Three proposed lower bounds for three attracting masses, 3, 5 and 7

In the 3D continuum (ħ = 1), three particles with masses 3, 5 and 7 have
H = p₁²/6 + p₂²/10 + p₃²/14 − 3/r₁₂ − 5/r₁₃ − 1/r₂₃.
E is the bottom of the spectrum at zero total momentum.
Test these claims.
(a) The local energy of exp(−45r₁₂/16 − 21r₁₃/4 − 35r₂₃/24) is at least its value for a large triangle, where the 1/r terms vanish and no cosine exceeds 1: E ≥ (−135/16 − 105/4 − 35/24 − 315/16 − 105/32 − 35/8)/4.
(b) E is concave in the inverse masses and couplings, so they may be replaced by their means, 71/315 and 3. Hall and Post's bound then gives E ≥ −(9/8)·3²/(71/315).
(c) Replace each −g/r by its tangent in r², −3g/(2d) + gr²/(2d³), with g/d³ = 8mᵢmⱼ. All six modes then have frequency √120, so E ≥ 3√120 − 1.5·(1080^(1/3) + 4200^(1/3) + 280^(1/3)).

Final and intermediate bounds are rounded outwards (lower ones down, upper ones up) unless marked otherwise, with their coefficients rounded in the safe direction. The gap comes from the printed bounds.

1. A trial state. Any state's mean energy bounds E from above. Put r₁₂ = x + y, r₁₃ = x + z, r₂₃ = y + z, with volume r₁₂r₁₃r₂₃ dx dy dz. For the weight exp(−αx − βy − γz), let Π = αβγ. In units of 1/Π³, the overlap (the integral of 1) is 2(α + β + γ)(αβ + αγ + βγ) − 4Π, and the integral of 1/r₁₂ is 2α²β² + (α + β + γ)Π. By parts, ψ = e^(−F) has ⟨p²⟩ = ⟨∇²F⟩/2. Take ψ = exp(−r₁₂/2 − r₁₃ − r₂₃/2).
ψ² has (α, β, γ) = (3, 2, 3), Π = 18 and overlap 2·8·21 − 4·18 = 264. 1/r₁₂ gives 2·6² + 144 = 216, 1/r₁₃ gives 2·9² + 144 = 306 and 1/r₂₃ gives 2·6² + 144 = 216.
Then p₁² gives (1/2)·216 + 306 = 414, p₂² gives (1/2)·216 + (1/2)·216 = 216 and p₃² gives 306 + (1/2)·216 = 414. The kinetic energy is (1/6)·414 + 0.1·216 + (1/14)·414 = 4206/35 and the net attraction is 3·216 + 5·306 + 216 = 2394.
Multiplying the exponents by λ gives ⟨H⟩ ≤ 0.45520λ² − 9.0681λ. At λ ≈ 9.961, E ≤ −9.0681²/(4·0.45520) ≤ −45.16.

2. A bound that holds. Each of these momenta is conjugate to its pair's separation, and is squared using p₁ + p₂ + p₃ = 0:
k₁₂ = p₁/3 − 2p₂/3, k₁₂² = p₁²/3 + 2p₂²/3 − 2p₃²/9
k₁₃ = 0.56p₁ − 0.44p₃, k₁₃² = 0.56p₁² − 0.2464p₂² + 0.44p₃²
k₂₃ = 2p₂/3 − p₃/3, k₂₃² = −2p₁²/9 + 2p₂²/3 + p₃²/3
The kinetic energy is at least 0.177k₁₂² + 0.212k₁₃² + 0.0513k₂₃², term by term:
p₁²: (1/3)·0.177 + 0.56·0.212 − (2/9)·0.0513 ≤ 1/6
p₂²: (2/3)·0.177 − 0.2464·0.212 + (2/3)·0.0513 ≤ 0.1
p₃²: −(2/9)·0.177 + 0.44·0.212 + (1/3)·0.0513 ≤ 1/14
As ak² − g/r ≥ −g²/(4a), E ≥ −(9/0.177 + 25/0.212 + 1/0.0513)/4 ≥ −47.07.

3. The claims.
(a) comes to −15.88 (rounded down), and is false: the trial state lies at least 29.28 below it. Those exponents are half the cusp values, so −3/(2r₁₂) − 5/(2r₁₃) − 1/(2r₂₃) is left over and the local energy has no lower bound.
(b) comes to −44.93 (rounded down), and is false: the trial state lies at least 0.23 below it. Concavity runs the other way: the symmetric system is the mean of the six relabellings of this one, so its energy is at least E.
(c) comes to −16.55 (rounded down), and is false: the trial state lies at least 28.61 below it. −1/r is concave in r², so its tangents lie above it, and the number is an upper bound.

Result: −47.07 ≤ E ≤ −45.16. The gap is 4.2% of the trial state's total binding, 45.16.